Bottom of the lowest band, from local energies, in an orthorhombic lattice with space group Pban

A particle in the infinite continuum has H = −∇² + V, where

V = 1.5 C₁ + C₂ − 0.8 C₃
C₁ = cos z
C₂ = sin x sin y
C₃ = sin 2x cos y sin z

The coordinates are the phases bᵢ·r of the cell's reciprocal basis, so ∇² = ∂x² + 1.5∂y² + 2∂z², with energies in units of ħ²b₁²/2m. Reciprocal vectors G = (h, j, l) have integer entries, and |G|² = h² + 1.5j² + 2l². Bound the least energy E₀, which is measured from V's mean.

Bounds are rounded outwards (lower ones down, upper ones up). Percentages come from the printed numbers.

Term by term V ≥ −(1.5×1 + 1×1 + 0.8×1) = −3.3, and subdividing the cell proves V ≥ v = −2.51. To improve on E₀ ≥ −2.51, write H = (∇ + ∇S)†·(∇ + ∇S) + ε, with S real and periodic. Here ε = V + ∇²S − |∇S|² is the local energy of exp(−S). The first term is nonnegative and annihilates exp(−S), so min ε ≤ E₀ ≤ max ε (Barta).

Build S from C₁, C₂ and C₃. Each symmetrized wave C below has −∇²C = tC, so its coefficient in ∇Cᵢ·∇Cⱼ is that in CᵢCⱼ times (tᵢ + tⱼ − t)/2.

wave | t | size at most
C₁ | 2 | 1
C₂ | 2.5 | 1
C₃ | 7.5 | 1
C₄ = cos 2x | 4 | 1
C₅ = sin x sin y cos z | 4.5 | 1
C₆ = cos 2y | 6 | 1
C₇ = cos 2z | 8 | 1
C₈ = cos x sin 2y sin z | 9 | 1
C₉ = cos 2x cos 2y | 10 | 1
C₁₀ = sin 2x cos y sin 2z | 13.5 | 1
C₁₁ = cos 2y cos 2z | 14 | 1
C₁₂ = cos 4x | 16 | 1
C₁₃ = cos 3x sin 2y sin z | 17 | 1
C₁₄ = cos 4x cos 2y | 22 | 1
C₁₅ = cos 4x cos 2z | 24 | 1
C₁₆ = cos 4x cos 2y cos 2z | 30 | 1

C₁² = 1/2 + (1/2) C₇, so |∇C₁|² = 1 − C₇
C₁C₂ = C₅, so ∇C₁·∇C₂ = 0
C₁C₃ = (1/2) C₁₀, so ∇C₁·∇C₃ = −C₁₀
C₂² = 1/4 − (1/4) C₄ − (1/4) C₆ + (1/4) C₉, so |∇C₂|² = 5/8 − (1/8) C₄ + (1/8) C₆ − (5/8) C₉
C₂C₃ = (1/4) C₈ − (1/4) C₁₃, so ∇C₂·∇C₃ = (1/8) C₈ + (7/8) C₁₃
C₃² = 1/8 + (1/8) C₆ − (1/8) C₇ − (1/8) C₁₁ − (1/8) C₁₂ − (1/8) C₁₄ + (1/8) C₁₅ + (1/8) C₁₆, so |∇C₃|² = 15/16 + (9/16) C₆ − (7/16) C₇ − (1/16) C₁₁ + (1/16) C₁₂ + (7/16) C₁₄ − (9/16) C₁₅ − (15/16) C₁₆

For S = s₁C₁ + s₂C₂ + s₃C₃, ε has mean −s₁² − 0.625 s₂² − 0.9375 s₃², and its terms include C₁ times 1.5 − 2 s₁, C₂ times 1 − 2.5 s₂ and C₃ times −0.8 − 7.5 s₃.

The coefficients 0.75, 0.4 and −8/75 would make ∇²S cancel V. Tuned for a term-by-term estimate, S = 0.45 C₁ + 0.4 C₂ − 0.1 C₃ gives
ε = −0.311875 + 0.6 C₁ − 0.05 C₃ + 0.02 C₄ − 0.025625 C₆ + 0.206875 C₇ + 0.01 C₈ + 0.1 C₉ − 0.09 C₁₀ + 0.000625 C₁₁ − 0.000625 C₁₂ + 0.07 C₁₃ − 0.004375 C₁₄ + 0.005625 C₁₅ + 0.009375 C₁₆.
The waves add up to at most 1.1932 in size, so E₀ ≥ −1.506.

Tuned for the true minimum, S = 0.47 C₁ + 0.34 C₂ − 0.086 C₃ gives
ε = −0.30008375 + 0.56 C₁ + 0.15 C₂ − 0.155 C₃ + 0.01445 C₄ − 0.01861025 C₆ + 0.22413575 C₇ + 0.00731 C₈ + 0.07225 C₉ − 0.08084 C₁₀ + 0.00046225 C₁₁ − 0.00046225 C₁₂ + 0.05117 C₁₃ − 0.00323575 C₁₄ + 0.00416025 C₁₅ + 0.00693375 C₁₆.
Subdivision proves −0.841 ≤ ε ≤ 0.72 everywhere.

Since min ε is concave in S, it can be maximized numerically, and then proved by subdivision. The listed waves join S in order of their terms' sizes in the last ε above. The shortfall is measured from the upper end of −0.57515 ≤ E₀ ≤ −0.57514, which Ritz's method and a Schur complement give in 486 fully symmetric functions (the ground state is positive, so it has that symmetry).

waves in S | rounded coefficients of C₁, C₂, C₃ | E₀ ≥ | relative shortfall | time
C₁, C₂ and C₃ | 0.47, 0.34, −0.087 | −0.841 | 46% | 85 ms
+ C₇, C₁₀ | 0.60, 0.34, −0.093 | −0.731 | 27% | 0.2 s
+ C₆, C₉, C₁₃ | 0.59, 0.39, −0.098 | −0.659 | 15% | 0.5 s
+ C₄, C₅, C₈, C₁₁, C₁₂, C₁₄, C₁₅, C₁₆ | 0.60, 0.39, −0.10 | −0.631 | 9.7% | 1.9 s
+ 16 more from the previous row's ε | 0.67, 0.39, −0.11 | −0.5814 | 1.1% | 0.9 s

Add one wave to C₁, C₂ and C₃ and optimize again, for six of the 13 others. C₄ with a rounded coefficient of 0.0067 gives E₀ ≥ −0.815 (removing 9.8% of the shortfall), C₆ with −0.0053 gives −0.813 (11%), C₇ with 0.025 gives −0.739 (38%) and C₉ with 0.010 gives −0.784 (21%). C₁₀ and C₁₃ each remove little or nothing.

Second-order perturbation theory gives −1.5²×(1/2)/2 − 1²×(1/4)/2.5 − 0.8²×(1/8)/7.5 ≈ −0.6732, which is provably too low, by about 17% of |E₀|.